Raising a lower bound with T1 and T2 operators, a few at a time: one C–C σ bond and one C–H σ bond of the molecule C=C1CC1Cl

The molecule C₄H₅Cl (SMILES C=C1CC1Cl, with its heavy atoms numbered from the left). Bond lengths in Å: C2–C3 1.47; C3–H9 1.08. We keep 4 electrons in 4 localized RHF/6-31G* orbitals, and freeze the other 42. Filled in the mean field: 1 = σ(C2–C3), 2 = σ(C3–H9). Empty: 3 = σ*(C2–C3), 4 = σ*(C3–H9).

Let a_p and b_p remove an up and a down electron from orbital p, and E_pq = a_p†a_q + b_p†b_q. Then H = Σ h_pq E_pq + ½ Σ (pq|rs) (E_pq E_rs − δ_qr E_ps) is defined by these rounded integrals, with h_pq = h_qp and (pq|rs) = (qp|rs) = (rs|pq). Any others are set to zero. That can drop small repulsion integrals, apart from their mean field, which we add to h. With that and the rounding, this H is only a model of the active space. Energies are in millihartree.
h11 = −2187, h22 = −2179, h33 = −1278, h44 = −1273, h12 = −120, h13 = 162, h14 = −43, h23 = 57, h24 = −173, h34 = 46
(11|11) = 683, (11|22) = 403, (11|33) = 629, (11|44) = 405, (22|22) = 696, (22|33) = 419, (22|44) = 642, (33|33) = 631, (33|44) = 422, (44|44) = 645
(12|12) = 17, (13|13) = 151, (14|14) = 16, (23|23) = 22, (24|24) = 155, (34|34) = 21
(11|12) = 16, (11|13) = 12, (11|14) = 6, (11|23) = −33, (11|24) = 91, (11|34) = −9, (22|12) = 18, (22|13) = −95, (22|14) = 22, (22|23) = −2, (22|24) = 5, (22|34) = −7, (33|12) = 9, (33|13) = 11, (33|14) = 2, (33|23) = −24, (33|24) = 100, (44|12) = 12, (44|13) = −98, (44|14) = 16, (44|24) = −12, (44|34) = −2
(12|13) = −11, (12|14) = 14, (12|23) = −16, (12|24) = 6, (12|34) = −15, (13|14) = −6, (13|23) = −5, (13|24) = −38, (13|34) = −4, (14|23) = −13, (14|24) = −2, (14|34) = −17, (23|24) = −5, (23|34) = 18, (24|34) = 7

E₀ is the lowest energy of this finite-basis H for N↑ = 2 up and N↓ = 2 down electrons. Write u_p = a_p†a_p and d_p = b_p†b_p for the occupations. ⟨H⟩ is linear in the moments, the expectation values of normal-ordered products, which make up the reduced density matrices (RDMs). As H is real, we can take the state to be real, so that a product and its adjoint have the same moment. We also average every state over exchanging up and down, so that ⟨d1⟩ = ⟨u1⟩ and so on. Minimizing ⟨H⟩ over all values of the moments that meet a chosen set of necessary conditions is a semidefinite program, and gives a lower bound (the variational 2-RDM method, or bootstrap).

The N-representability conditions that we impose are:
- Sum rules: ⟨(N↑ − 2)X⟩ = ⟨(N↓ − 2)X⟩ = 0, where X is 1, a_p†a_q or b_p†b_q.
- The square O†O has ⟨O†O⟩ ≥ 0 for every real combination O of the operators in a chosen basis, so that their moment matrix ⟨A†B⟩ is positive semidefinite. It has a block for each way of changing N↑ and N↓, up to exchanging them: a†a (with b†b and 1), a†b, aa, ba, a†a†, a†b†, a and a†. Complete blocks give the P (pair), Q (hole pair) and G (particle–hole) conditions.

For a cubic operator O, the three-body terms cancel in the anticommutator {O†, O} = O†O + OO†, which we take as its square. So ⟨{O†, O}⟩ ≥ 0 is one more condition on the same moments (Erdahl). Cubic operators in the basis get blocks of their own, with entries ⟨{A†, B}⟩. The blocks are a†aa (with b†ba) and b†aa, which if complete give the T2 condition, and aaa and baa, which give T1.

This H is small enough to diagonalize, so we do that first. To make a trial state, we take the main kets of the exact lowest state, and optimize and round their amplitudes. This trial state, which we don't normalize, gives an upper bound. In its kets, pq creates the singlet pair a_p†b_q† + a_q†b_p†, and pp creates a_p†b_p†.
ψ = 1000|11 22⟩ − 87|11 44⟩ − 82|22 33⟩ − 10|12 34⟩ − 9|11 33⟩ + 8|13 24⟩ + 8|33 44⟩ − 6|12 33⟩ − 6|22 44⟩ − 4|12 44⟩ + 4|22 34⟩ + 3|11 34⟩ − |23 44⟩
Its energy is U ≈ −5803.238, and its correlation energy, counted from its first ket, is 28. The orbitals hold 1.99, 1.98, 0.01 and 0.02 electrons. By the gap we mean U minus the lower bound, and by a gain or loss a rise or fall of the lower bound. We also use E₀ to judge our progress and decide when to stop.

We start with every linear and quadratic operator in the basis. The bound is then −5804.104.

At each step we look for single operators or small groups that would rule out the current minimizer, and shortlist them, mainly by cheap estimates that use ψ. We try each candidate by solving again, and keep the one that raises the bound most per operator. Those that we show or work through are picked afterwards: the winner, and a sample that favours large gains and violations. Choices are made before rounding, and ties or very near ties are broken arbitrarily. Gains, losses and computed bounds follow from the rounded gaps, so a very small gain or loss shows as zero. Moments, matrix entries, weights and other diagnostics are each rounded from unrounded values, so they can disagree in the last digits, or show as zero when small. Numbers are computed in floating point unless they are called proved. Proved bounds are rounded outwards, and the windows between them come from the printed numbers, as do percentages. By the minimizer we mean the optimal moments, taken near their analytic centre if they aren't unique.

The dual solution is a certificate: it writes ⟨H⟩ as the bound plus nonnegative terms, such as weighted squares. A term's slack is its value in ψ, so the slacks add up to the gap and show where the bound, or ψ, falls short. In a tight certificate, an operator's square can therefore have a large weight only if the operator nearly annihilates ψ. A certificate's split into squares isn't unique, so squares that we quote in different places can come from different splits. In tables, O combines the new operators, and perhaps some already in the basis, so that its square has a negative average at the minimizer.

Step 1. The gap is 0.866. We try 22 candidates, and show 7.
Slack in each block or other part of the certificate, leaving out any that rounds to zero: a†a 0.58, a†b 0.13, aa 0.02, ba 0.08, a†a† 0.02, a†b† 0.04.
add | O | ⟨{O†, O}⟩ | in ψ | gain
a1†a3a2, b1†b2a3, b3†b4a3 | b3†b4a3 − 0.2 b1†b2a3 + 0.1 a1†a3a2 | −0.00079 | 0.00011 | 0.232
a2†a4a1, b1†b2a4, b3†b4a4 | b1†b2a4 − 0.2 b3†b4a4 + 0.1 a2†a4a1 | −0.00078 | 0.00012 | 0.217
b3†a3a1 | b3†a3a1 | −0.000042 | 0.00022 | 0.008
b3†a3a1, b3†a4a2, b4†a3a2 | b3†a3a1 + 0.8 b3†a4a2 + 0.3 b4†a3a2 | −0.0011 | 0.00018 | 0.508
b3a3a1, b4a4a1, b3a4a2 | b3a4a2 + 0.8 b3a3a1 − 0.3 b4a4a1 | −0.0011 | 0.00018 | 0.508
b4a4a1, b3a4a2 | b3a4a2 − 0.2 b4a4a1 | −0.00039 | 0.00014 | 0.187
b3a4a2 | b3a4a2 | −0.000042 | 0.00022 | 0.008
We keep b3†a3a1, b3†a4a2 and b4†a3a2. Since b4†a3a2 takes an electron from the nearly empty σ*(C2–C3), and its adjoint takes an electron from the nearly empty σ*(C3–H9), both nearly annihilate ψ, and its square averages to only 0.014 there. The new certificate has b4†a3a2 in the square of b3†a3a1 + 0.8 b3†a4a2 + 0.21 b4†a3a2, with weight 679.

Step 2. The gap is 0.358. We try 24 candidates.
As a check, we then solve for each operator not yet in block b†aa, with these gains: b1†a2a1 → 0.000; b1†a3a1 → 0.001; b1†a4a1 → 0.002; b1†a3a2 → 0.009; b1†a4a2 → 0.004; b1†a4a3 → 0.000; b2†a2a1 → 0.033; b2†a3a1 → 0.004; b2†a4a1 → 0.000; b2†a3a2 → 0.000; b2†a4a2 → 0.003; b2†a4a3 → 0.020; b3†a2a1 → 0.006; b3†a4a1 → 0.000; b3†a3a2 → 0.000; b3†a4a3 → 0.001; b4†a2a1 → 0.000; b4†a3a1 → 0.000; b4†a4a1 → 0.078; b4†a4a2 → 0.000; b4†a4a3 → 0.003.
And for each not yet in block baa: b1a2a1 → 0.000; b2a2a1 → 0.000; b3a2a1 → 0.001; b4a2a1 → 0.000; b1a3a1 → 0.002; b2a3a1 → 0.000; b3a3a1 → 0.000; b4a3a1 → 0.000; b1a4a1 → 0.000; b2a4a1 → 0.000; b3a4a1 → 0.000; b4a4a1 → 0.000; b1a3a2 → 0.000; b2a3a2 → 0.000; b3a3a2 → 0.000; b4a3a2 → 0.000; b1a4a2 → 0.000; b2a4a2 → 0.000; b3a4a2 → 0.000; b4a4a2 → 0.000; b1a4a3 → 0.000; b2a4a3 → 0.001; b3a4a3 → 0.000; b4a4a3 → 0.000.
The best of these is also the best of our candidates. We keep b4†a4a1, which takes two electrons from σ(C2–C3) and σ*(C3–H9) and puts one into σ*(C3–H9).

Step 3. The gap is 0.280. We try 28 candidates, and show 9.
Slack by part: a†a 0.192, a†b 0.002, aa 0.010, ba 0.012, a†a† 0.010, a†b† 0.033, b†aa 0.021.
Terms with most slack, taking at most one from each block: the square of u4 + d4 + 0.99 u2 − 1.98 + … with weight 192 has 0.09; the square of a1†b3† − a3†b1† − 0.19 a2†b4† + 0.19 a4†b2† + … with weight 95 has 0.019.
(a) For A = b1†b4a2 and B = b1†b2a4,
⟨{A†, A}⟩ = ⟨u1⟩ − ⟨u1u4⟩ − ⟨u1d2⟩ + ⟨u2d4⟩ = 0.000098
⟨{A†, B}⟩ = ⟨a2†b4†b2a4⟩ = 0.000327, ⟨{B†, B}⟩ = ⟨u1⟩ − ⟨u1u2⟩ − ⟨u1d4⟩ + ⟨u2d4⟩ = 0.00069
So O = A − 0.4B has ⟨{O†, O}⟩ = −0.000053, against 0.00017 in ψ.
Adding b1†b4a2 and b1†b2a4 gains 0.004, though neither helps alone.
(b) The minimizer has ⟨u3⟩ = 0.00754 (0.00734 in ψ). For A = b2a4a3,
⟨{A†, A}⟩ = 1 − ⟨u2⟩ − ⟨u3⟩ − ⟨u4⟩ + ⟨u2d3⟩ + ⟨u2d4⟩ + ⟨u3u4⟩ = −0.000049
So O = A has ⟨{O†, O}⟩ = −0.000049, against 0.00013 in ψ.
Adding b2a4a3 gains 0.006.
(c) The minimizer has ⟨a1†b3†b2a4⟩ = 0.00033 (0.00012 in ψ; coefficient −52 in ⟨H⟩, counting every term with this moment) and ⟨u3d4⟩ = 0.0009 (0.0005 in ψ). For A = b2†a2a1 and B = b3†a4a2,
⟨{A†, A}⟩ = ⟨u2⟩ + ⟨u1u2⟩ − ⟨u1d2⟩ − ⟨u2d2⟩ = −0.00005
⟨{A†, B}⟩ = ⟨a1†b3†b2a4⟩ = 0.00033, ⟨{B†, B}⟩ = ⟨u3⟩ + ⟨u2u4⟩ − ⟨u2d3⟩ − ⟨u3d4⟩ = 0.0002
So O = A − 0.7B has ⟨{O†, O}⟩ = −0.00041, against 0.000043 in ψ.
Adding b2†a2a1 gains 0.075.
Gains from other candidates: b1†a3a2 → 0.009; b1†a4a3 → 0.007; b2†a4a3 → 0.016; b3†a2a1 → 0.007; b4†a3a1 → 0.000; b3a2a1 and b2a4a2 → 0.075.
We keep b2†a2a1, which takes two electrons from σ(C2–C3) and σ(C3–H9) and puts one into σ(C3–H9).

Step 4. The gap is 0.205. We try 23 candidates.
Slack by part: a†a 0.142, a†b 0.006, aa 0.008, ba 0.008, a†a† 0.008, a†b† 0.021, b†aa 0.012.
As a check, we then solve for each operator not yet in block b†aa, with these gains: b1†a2a1 → 0.000; b1†a3a1 → 0.002; b1†a4a1 → 0.006; b1†a3a2 → 0.024; b1†a4a2 → 0.004; b1†a4a3 → 0.007; b2†a3a1 → 0.006; b2†a4a1 → 0.002; b2†a3a2 → 0.004; b2†a4a2 → 0.009; b2†a4a3 → 0.006; b3†a2a1 → 0.022; b3†a4a1 → 0.001; b3†a3a2 → 0.000; b3†a4a3 → 0.004; b4†a2a1 → 0.001; b4†a3a1 → 0.003; b4†a4a2 → 0.000; b4†a4a3 → 0.005.
The best of these is also the best of our candidates. We keep b1†a3a2, which takes two electrons from σ(C3–H9) and σ*(C2–C3) and puts one into σ(C2–C3). Since b1†a3a2 puts an electron into the nearly full σ(C2–C3), and its adjoint puts an electron into the nearly full σ(C3–H9), both nearly annihilate ψ, and its square averages to only 0.014 there. The new certificate has b1†a3a2 in the square of b3†a4a2 + 0.86 b3†a3a1 − 0.42 b2†a2a1 + 0.03 b1†a3a2 + …, with weight 645.

Step 5. The gap is 0.181. We try 23 candidates, and show 7.
For A = b4†a4a3, B = b1†a3a1, C = b1†a4a2 and D = b3†a2a1,
⟨{A†, A}⟩ = ⟨u4⟩ + ⟨u3u4⟩ − ⟨u3d4⟩ − ⟨u4d4⟩ = 0.00008
⟨{A†, B}⟩ = ⟨a1†b4†b1a4⟩ = −0.000247, ⟨{B†, B}⟩ = ⟨u1⟩ + ⟨u1u3⟩ − ⟨u1d1⟩ − ⟨u1d3⟩ = 0.00030
⟨{A†, C}⟩ = −⟨a1†b3†b2a4⟩ = −0.00009, ⟨{B†, C}⟩ = ⟨a1†a3†a4a2⟩ = 0.00012, ⟨{C†, C}⟩ = ⟨u1⟩ − ⟨u1d2⟩ − ⟨u1d4⟩ + ⟨u2u4⟩ = 0.0001
⟨{A†, D}⟩ = 0, ⟨{B†, D}⟩ = −⟨a1†b2†b3a3⟩ = −0.0065, ⟨{C†, D}⟩ = ⟨a1†b1†b4a3⟩ = 0.004, ⟨{D†, D}⟩ = ⟨u3⟩ + ⟨u1u2⟩ − ⟨u1d3⟩ − ⟨u2d3⟩ = 0.98
So O = A + 0.8B − 0.2C + 0.01D has ⟨{O†, O}⟩ = −0.00014, against 0.000039 in ψ.
Adding b1†a3a1, b1†a4a2, b3†a2a1 and b4†a4a3 gains 0.056.
Other candidates:
add | O | ⟨{O†, O}⟩ | in ψ | gain
b1†a3a1, b1†a4a2, b2†a4a1, b2†a3a2, b3†a2a1 | b1†a3a1 − b2†a3a2 − 0.6 b1†a4a2 + 0.3 b2†a4a1 + 0.1 b1†a3a2 + 0.03 b3†a2a1 | −0.00030 | 0.000055 | 0.071
b1†a4a1 | b1†a4a1 + 0.6 b2†a2a1 − 0.6 b3†a4a2 − 0.24 b1†a3a2 | −0.000072 | 0.00010 | 0.001
b1†a4a3 | b3†a4a2 + 0.3 b4†a4a1 + 0.01 b1†a4a3 | −0.000030 | 0.000045 | 0.010
b3†a4a3 | b3†a4a3 + 0.7 b3†a3a1 + 0.1 b1†a3a2 + 0.1 b4†a3a2 | −0.000077 | 0.000020 | 0.002
b4†a4a3 | b3†a3a1 − b4†a4a3 + 0.9 b3†a4a2 + 0.2 b4†a3a2 | −0.00019 | 0.00013 | 0.005
b4a3a1, b1a4a3 | b1a4a3 − 0.6 b4a3a1 | −0.00015 | 0.000017 | 0.007
We keep b1†a3a1, b1†a4a2, b2†a4a1, b2†a3a2 and b3†a2a1.

Step 6. The gap is 0.110. We try 22 candidates, and show 7.
Terms with most slack: the square of a1†a3 + b1†b3 − 0.73 a2†a4 − 0.74 + … with weight 218 has 0.026; the square of b2†a2a1 − 0.42 b4†a4a1 + 0.25 b1†a3a1 − 0.2 b3†a3a1 + … with weight 456 has 0.010; the square of a2†b2† + 0.12 a1†b1† + 0.09 a4†b4† − 0.07 a1†b3† + … with weight 560 has 0.008.
(a) For A = b4†a4a3 and B = b1†a3a1,
⟨{A†, A}⟩ = ⟨u4⟩ + ⟨u3u4⟩ − ⟨u3d4⟩ − ⟨u4d4⟩ = 0.000101
⟨{A†, B}⟩ = ⟨a1†b4†b1a4⟩ = −0.000210, ⟨{B†, B}⟩ = ⟨u1⟩ + ⟨u1u3⟩ − ⟨u1d1⟩ − ⟨u1d3⟩ = 0.00025
So O = A + 0.7B has ⟨{O†, O}⟩ = −0.000071, against 0.000027 in ψ.
Adding b4†a4a3 gains 0.024.
(b) The minimizer has ⟨d1a2†a3⟩ = 0.0009 (0.0000 in ψ; coefficient −132 in ⟨H⟩) and ⟨u1a2†a3⟩ = 0.0007 (0.0000 in ψ; coefficient −88 in ⟨H⟩). For A = b2†a3a1, B = b3†a3a1, C = b2†a2a1 and D = b1†a3a2,
⟨{A†, A}⟩ = ⟨u2⟩ + ⟨u1u3⟩ − ⟨u1d2⟩ − ⟨u2d3⟩ = 0.00011
⟨{A†, B}⟩ = ⟨a2†a3⟩ − ⟨d1a2†a3⟩ − ⟨d3a2†a3⟩ = −0.00013, ⟨{B†, B}⟩ = ⟨u3⟩ + ⟨u1u3⟩ − ⟨u1d3⟩ − ⟨u3d3⟩ = 0.00022
⟨{A†, C}⟩ = ⟨u1a2†a3⟩ − ⟨d2a2†a3⟩ = 0.00001, ⟨{B†, C}⟩ = −⟨a2†b3†b2a3⟩ = 0.00013, ⟨{C†, C}⟩ = ⟨u2⟩ + ⟨u1u2⟩ − ⟨u1d2⟩ − ⟨u2d2⟩ = 0.00012
⟨{A†, D}⟩ = −⟨a1†b1†b2a2⟩ = −0.00121, ⟨{B†, D}⟩ = −⟨a1†b1†b3a2⟩ = −0.0001, ⟨{C†, D}⟩ = ⟨a1†b1†b3a2⟩ = 0.0001, ⟨{D†, D}⟩ = ⟨u1⟩ − ⟨u1d2⟩ − ⟨u1d3⟩ + ⟨u2u3⟩ = 0.014
So O = A + 0.6B − 0.5C + 0.1D has ⟨{O†, O}⟩ = −0.00015, against 0.000040 in ψ.
Adding b2†a3a1 gains 0.028.
Gains from other candidates: b1†a2a1 → 0.003; b2†a4a2 → 0.009; b2†a4a3 → 0.005; b4†a2a1 → 0.008; b3a3a2 and b1a4a3 → 0.013.
We keep b2†a3a1, which takes two electrons from σ(C2–C3) and σ*(C2–C3) and puts one into σ(C3–H9).

Step 7. The gap is 0.082. We try 23 candidates, and show 4.
Slack by part: a†a 0.047, a†b 0.006, ba 0.005, a†b† 0.008, b†aa 0.016.
For A = b4†a4a3 and B = b1†a3a1,
⟨{A†, A}⟩ = ⟨u4⟩ + ⟨u3u4⟩ − ⟨u3d4⟩ − ⟨u4d4⟩ = 0.00012
⟨{A†, B}⟩ = ⟨a1†b4†b1a4⟩ = −0.00024, ⟨{B†, B}⟩ = ⟨u1⟩ + ⟨u1u3⟩ − ⟨u1d1⟩ − ⟨u1d3⟩ = 0.00024
So O = A + 0.8B has ⟨{O†, O}⟩ = −0.00011, against 0.000033 in ψ.
Adding b4†a4a3 gains 0.017.
Other candidates:
add | O | ⟨{O†, O}⟩ | in ψ | gain
b1†a2a1, b4†a4a2 | b1†a2a1 + 0.8 b4†a4a2 | −0.00018 | 0.000016 | 0.014
b1†a4a1 | b1†a4a1 − 0.9 b4†a4a1 + 0.8 b3†a4a2 + 0.3 b4†a3a2 − 0.2 b1†a3a2 | −0.00012 | 0.000090 | 0.013
b3a3a2, b1a4a3 | b1a4a3 − 0.1 b3a3a2 | −0.000044 | 0.0000010 | 0.008
We keep b4†a4a3, which takes two electrons from σ*(C2–C3) and σ*(C3–H9) and puts one into σ*(C3–H9). The new certificate has b4†a4a3 in the square of b4†a4a3 − 0.88 b2†a2a1 + 0.79 b2†a3a2 − 0.2 b4†a3a2 + …, with weight 303, and its cross terms with b4†a4a3 supply 118 of the coefficient 328 of ⟨u3a2†a4⟩ in ⟨H⟩.

With 13 operators added, the bound is −5803.303 and the gap is 0.065. We stop here, because little is left to gain in this way.

Gains from completing one block: a†aa → 0.048; b†aa → 0.029; aaa → 0.000; baa → 0.029.
Completing every cubic block would leave a gap of 0.017.

To see which of the first 6 choices still matter, we take each out of the final basis in turn:
operators | gain when added | loss if removed now
b3†a3a1, b3†a4a2, b4†a3a2 | 0.508 | 0.081
b4†a4a1 | 0.078 | 0.008
b2†a2a1 | 0.075 | 0.014
b1†a3a2 | 0.024 | 0.033
b1†a3a1, b1†a4a2, b2†a4a1, b2†a3a2, b3†a2a1 | 0.071 | 0.110
b2†a3a1 | 0.028 | 0.021

The sum-of-squares certificate for the conditions that we chose, rounded to rational numbers and verified in exact arithmetic, proves E₀ ≥ −5803.303. These are some of its main squares:
weight | operator | slack
736 | b1†b3 + 0.35 a1†a3 − 0.15 b2†b4 − 0.13 + … | 0.015
647 | a1†a3 − 0.13 a2†a4 + 0.11 a2†a3 − 0.1 + … | 0.009
527 | a2†b4 + 0.23 a2†b2 + 0.18 a4†b4 − 0.18 a1†b3 + … | 0.006
501 | b4a4 + 0.39 b3a3 + 0.09 b2a2 + 0.04 b4a3 + … | 0.002
925 | b1†a4a2 + 0.42 b2†a3a2 + 0.41 b2†a3a1 − 0.37 b1†a3a1 + … | 0.004
627 | b3†a4a2 − 0.59 b4†a4a1 + 0.53 b3†a3a1 − 0.5 b1†a3a1 + … | 0.007
To see why b4a4 and b2a2 go together, note that b4a4|11 44⟩ = b2a2|11 22⟩. These kets have amplitudes −87 and 1000 in ψ, so they cancel in b4a4 + 0.087 b2a2. Its square averages to 0.000070 in ψ, against 0.0076 for b4a4 alone.

With the trial state, we have proved −5803.303 ≤ E₀ ≤ −5803.237, a window of 0.066, or 0.24% of ψ's correlation energy. Our earlier diagonalization gave E₀ ≈ −5803.255, so the lower bound is off by 0.048 and the upper by 0.018.